A pentagon in the magnetic field B = 0.6

The vertices are (0, 0), (9, 2), (7, 4), (3, 5) and (0, 2). Bound the lowest eigenvalue λ₁ of the continuum (−i∇ − A)², with curl A = B and hard walls.

Bounds, including that on |A|, are rounded outwards (lower ones down, upper ones up). Percentages come from the printed bounds.

The flux is 0.6×25.5/2π = 2.44 quanta. Take A = B(0.1x − 0.7y + 1.5, 0.3x − 0.1y − 1).

corner | A/B | squared
(0, 0) | (1.5, −1) | 3.25
(9, 2) | (1, 1.5) | 3.25
(7, 4) | (−0.6, 0.7) | 0.85
(3, 5) | (−1.7, −0.6) | 3.25
(0, 2) | (0.1, −1.2) | 1.45

So |A| ≤ 1.81B, and by the triangle inequality no √λₙ moves faster than 1.81 per unit of B. If the bound so carried for level n exceeds Ritz value n − 1, Lehmann–Goerisch restores tight lower bounds below n. Each step thus spends at least one level. At B = 0, where Lehmann–Goerisch starts the chain from Liu's bound on a higher level, 0.99499 ≤ λ₁ ≤ 0.99501. Each row carries one bound to the next field, checks it against the Ritz value below it, and encloses λ₁ there.

at the old B | new B | carried bound | Ritz | λ₁
λ₁₆ ≥ 10.32 | 0.055 | (√10.32 − 0.09955)² ≥ 9.690 | λ₁₅ ≤ 9.559 | 0.9959 to 0.9960
λ₁₅ ≥ 9.495 | 0.07 | (√9.495 − 0.02715)² ≥ 9.328 | λ₁₄ ≤ 9.205 | 0.9965 to 0.9966
λ₁₄ ≥ 9.150 | 0.08 | (√9.150 − 0.0181)² ≥ 9.040 | λ₁₃ ≤ 8.941 | 0.9970 to 0.9971
λ₁₃ ≥ 8.886 | 0.185 | (√8.886 − 0.19005)² ≥ 7.789 | λ₁₂ ≤ 7.707 | 1.005 to 1.006
λ₁₂ ≥ 7.666 | 0.2 | (√7.666 − 0.02715)² ≥ 7.516 | λ₁₁ ≤ 7.478 | 1.007 to 1.008
λ₁₁ ≥ 7.430 | 0.245 | (√7.430 − 0.08145)² ≥ 6.992 | λ₁₀ ≤ 6.923 | 1.013 to 1.014
λ₁₀ ≥ 6.890 | 0.315 | (√6.890 − 0.1267)² ≥ 6.240 | λ₉ ≤ 6.177 | 1.026 to 1.027
λ₉ ≥ 6.158 | 0.35 | (√6.158 − 0.06335)² ≥ 5.847 | λ₈ ≤ 5.786 | 1.033 to 1.034
λ₈ ≥ 5.768 | 0.435 | (√5.768 − 0.15385)² ≥ 5.052 | λ₇ ≤ 4.997 | 1.054 to 1.055
λ₇ ≥ 4.990 | 0.495 | (√4.990 − 0.1086)² ≥ 4.516 | λ₆ ≤ 4.468 | 1.071 to 1.072
λ₆ ≥ 4.457 | 0.59 | (√4.457 − 0.17195)² ≥ 3.760 | λ₅ ≤ 3.713 | 1.103 to 1.104
λ₅ ≥ 3.709 | 0.6 | (√3.709 − 0.0181)² ≥ 3.639 | λ₄ ≤ 3.281 | 1.10717 to 1.10719

After 12 steps with 626 quintic functions (3.7 s), 1.10717 ≤ λ₁ ≤ 1.10719, a width of 0.018% of the magnetic shift, which is about 1.10719 − 0.99499 = 0.1122. Also 1.725 ≤ λ₂ ≤ 1.726 and 2.427 ≤ λ₃ ≤ 2.429. The Landau bound λ₁ ≥ B reaches 54% of λ₁, and the diamagnetic bound, which is the field-free 0.99499, reaches 90%. Uncertified, the field-free state has the position covariance C ≈ [1.28, 0.172; 0.172, 0.485], so its shift B² det C/tr C ≈ 0.121 in the best linear gauge is 1.08 times the true one.